Anticommutation bounds for Ising bonds with mixed axes on a 13-site fragment of the square lattice

With Pauli matrices X, Y, Z on 13 sites, H is the sum of
−XᵢXⱼ on i–j = 2–5, 5–7, 7–9, 8–11, 9–12, 11–12
−3ZᵢZⱼ on i–j = 1–2, 1–4, 2–3, 3–6, 4–5, 5–6, 8–9, 9–10, 10–13, 12–13
Bound its lowest eigenvalue E₀.

Bounds, including those on the stars' eigenvalues, are rounded outwards (lower ones down, upper ones up). Percentages come from the printed bounds.

The 16 terms alone give E₀ ≥ −6×1 − 10×3 = −36. If strings P anticommute in pairs, (Σ cP)² = Σ c². Split H into such groups, and add up their minima:
  −X₂X₅ − 3Z₁Z₂ ≥ −√10
  −X₅X₇ − 3Z₄Z₅ ≥ −√10
  −X₈X₁₁ − 3Z₈Z₉ ≥ −√10
  −X₉X₁₂ − 3Z₉Z₁₀ ≥ −√10
  −X₁₁X₁₂ − 3Z₁₂Z₁₃ ≥ −√10
  the 6 terms left, one by one, ≥ −16
So E₀ ≥ −5×√10 − 1 − 5×3 ≥ −31.812.

Halving some terms between two groups does better:
  −0.5X₂X₅ − 3Z₁Z₂ ≥ −√9.25
  −0.5X₂X₅ − 3Z₂Z₃ ≥ −√9.25
  −0.5X₅X₇ − 3Z₄Z₅ ≥ −√9.25
  −0.5X₅X₇ − 3Z₅Z₆ ≥ −√9.25
  −X₇X₉ − 3Z₉Z₁₀ ≥ −√10
  −X₈X₁₁ − 1.5Z₈Z₉ ≥ −√3.25
  −X₉X₁₂ − 1.5Z₈Z₉ ≥ −√3.25
  −X₁₁X₁₂ − 3Z₁₂Z₁₃ ≥ −√10
  −3Z₁Z₄ ≥ −3
  −3Z₃Z₆ ≥ −3
  −3Z₁₀Z₁₃ ≥ −3
So E₀ ≥ −4×√9.25 − 2×√10 − 2×√3.25 − 3×3 ≥ −31.096.

Or split H into stars, each with half of each of one site's bonds. Their lowest eigenvalues are at least −3 for {1,3,4,6,10,13}, −3.042 for {2}, −3.163 for {5,9}, −1 for {7,11}, −1.582 for {8} and −1.803 for {12}, so E₀ ≥ −32.753.

From above, take a stabilizer state with Z₁Z₂ = Z₁Z₄ = Z₂Z₃ = Z₃Z₆ = Z₄Z₅ = Z₈Z₉ = Z₉Z₁₀ = Z₁₀Z₁₃ = Z₁₂Z₁₃ = +1. Then Z₅Z₆ = Z₁Z₂·Z₁Z₄·Z₂Z₃·Z₃Z₆·Z₄Z₅ = +1. The other 6 terms average 0, as each anticommutes with one of these (X₂X₅ with Z₁Z₂, X₅X₇ with Z₄Z₅, X₇X₉ with Z₈Z₉, X₈X₁₁ with Z₈Z₉, X₉X₁₂ with Z₈Z₉, X₁₁X₁₂ with Z₁₂Z₁₃). So E₀ ≤ −10×3 = −30.

A Lanczos vector on 8192 states certifies E₀ ≤ −30.65608. Relative to that upper bound, the groups are 1.4% off, the stars 6.8% and the stabilizer state 2.1%. A moment bound minimizes ⟨H⟩ requiring only ⟨O†O⟩ ≥ 0, for O in the span of 1 and:
  the 39 single Paulis (44 moments after symmetry): no gain over −36
  the 16 terms, knowing only which anticommute (Lovász): E₀ ≥ −31.015, 1.2% off
  the terms, with their true products (87 moments): E₀ ≥ −31.015, 1.2% off
  + all strings on a site or bond (200 moments, 0.1 s): E₀ ≥ −30.696, 0.13% off
  + products of touching terms (410 moments, 0.2 s): E₀ ≥ −30.6561, <0.001% off
  + products of any two terms (1198 moments, 2 s): E₀ ≥ −30.6561, <0.001% off

Uncertified means of each type of term:
term | Lovász | last relaxation | a ground state
XX | 0.326 | 0.229 | 0.229
ZZ | 0.969 | 0.976 | 0.976